The magnetization curve of a spin-½ Heisenberg strip with two sites, one triangle and one square per cell

Each cell n ∈ ℤ has spins aₙ and bₙ of length ½ (ħ = 1), and

H = H₀ − h Sᶻ_total, with H₀ = Σₙ [aₙ·bₙ + aₙ·aₙ₊₁ + aₙ·bₙ₊₁ + bₙ·aₙ₊₂].

Bound M, the ground state's Sᶻ per cell, for h ≥ 0.

Bounds on energies, M and h are rounded outwards (lower ones down, upper ones up). Widths come from the printed bounds.

Let e(h) be the ground-state energy per cell. At h = 2.4, the translates of

K = 0.22 a₁·b₁ + 0.78 a₂·b₂ + 0.64 a₁·a₂ + 0.36 a₂·a₃ + a₁·b₂ + b₁·a₃ − 0.94 aᶻ₁ − 0.64 aᶻ₂ − 0.82 aᶻ₃ − 1.22 bᶻ₁ − 1.18 bᶻ₂

add up to H. The lowest sectors of K begin at −1.253 for total Sᶻ = −½ (10 states), −1.960 for ½ (10), −1.946 for 3/2 (5) and −1.4 for 5/2 (1). So e(2.4) ≥ −1.960.

Below, L ≤ e comes in the same way from clusters of up to nine spins, with the best added operator that cancels between translates. These are separate certificates, which are not printed, and L(2.4) = −1.784 improves on the bound from K. A matrix-product state with ⟨H₀⟩ ≤ ε and magnetization m (both rounded safely) gives e ≤ U = ε − hm, rounded up. Reversing all spins shows that M ≥ 0 for h > 0. A ground state at h is a trial state at h′, so (h′ − h)M ≤ U(h) − L(h′), and the best h′ on each side gives the last column. A cluster certificate proves M = 1 for h > 3.636.

h | ε | m | U | L | proved M
0 | −0.9947 | 0 | −0.9947 | −1.085 | within ±0.20
0.3 | −0.9619 | 0.1362 | −1.0027 | −1.088 | 0 to 0.27
0.6 | −0.9332 | 0.2004 | −1.0534 | −1.115 | 0 to 0.32
0.9 | −0.8984 | 0.25 | −1.1234 | −1.167 | 0.05 to 0.38
1.2 | −0.8121 | 0.3333 | −1.212 | −1.241 | 0.16 to 0.45
1.5 | −0.7237 | 0.3972 | −1.3195 | −1.347 | 0.26 to 0.51
1.8 | −0.5577 | 0.5 | −1.4577 | −1.479 | 0.36 to 0.55
2.1 | −0.5577 | 0.5 | −1.6077 | −1.625 | 0.43 to 0.59
2.4 | −0.3892 | 0.5747 | −1.7684 | −1.784 | 0.48 to 0.66
2.7 | −0.237 | 0.6344 | −1.9498 | −1.966 | 0.55 to 0.71
3 | −0.0798 | 0.6896 | −2.1486 | −2.163 | 0.60 to 0.75
3.3 | 0.111 | 0.7501 | −2.3643 | −2.3733 | 0.67 to 0.81
3.6 | 0.4979 | 0.8613 | −2.6027 | −2.6072 | 0.76 to 0.991
3.9 | 1 | 1 | −2.9 | −2.9 | 1

The trial states stay at m ≈ 1/2 (1/2 of saturation) from h = 1.8 to 2.1, but with U − L up to 0.0213 there, M is held only loosely. The trial state at h = 1.8 has, averaged over n, ⟨aᶻₙ⟩ = 0.057, ⟨bᶻₙ⟩ = 0.443, ⟨aₙ·bₙ⟩ = −0.044, ⟨aₙ·aₙ₊₁⟩ = −0.371, ⟨aₙ·bₙ₊₁⟩ = −0.036 and ⟨bₙ·aₙ₊₂⟩ = −0.106.

At h = 2.1, the rows 1.5 and 2.4 give (−1.347 + 1.6077)/0.6 ≤ M ≤ (−1.6077 + 1.784)/0.3. That interval depends on the cluster (a run of sites in the order a₁, b₁, a₂, …) as follows. The row a₁…a₃ beats the −1.960 of K on the same cluster, because K has only simple weights and no other added operator.

best of up to three clusters of each length, by the sum of both L | L(1.5) | L(2.4) | M(2.1) | width, as a part of saturation | time
a₁…a₃ | −1.572 | −1.871 | 0.05 to 0.88 | 83% | 0.07 s
a₁…b₃ | −1.50001 | −1.852 | 0.17 to 0.82 | 65% | 0.2 s
a₁…a₄ | −1.402 | −1.804 | 0.34 to 0.66 | 32% | 0.3 s
a₁…b₄ | −1.364 | −1.793 | 0.40 to 0.62 | 22% | 0.7 s
first table (up to 9 spins) | −1.347 | −1.784 | 0.43 to 0.59 | 16% | 4 s

The rounded table can't prove an exactly flat plateau, but it limits how wide one can be. A state of magnetization M has ⟨H₀⟩ ≥ L + hM for every row of the first table. To be a ground state it must lie at or below every trial energy, which is possible only between the fields listed here for chosen values of M.

M | ⟨H₀⟩ ≥ | lowest h | highest h
0 | −1.085 | 0 | (−0.8984 + 1.085)/0.25 ≤ 0.75
1/2 | −0.575 | (−0.575 + 0.7237)/(0.5 − 0.3972) ≥ 1.44 | (−0.3892 + 0.575)/(0.5747 − 0.5) ≤ 2.49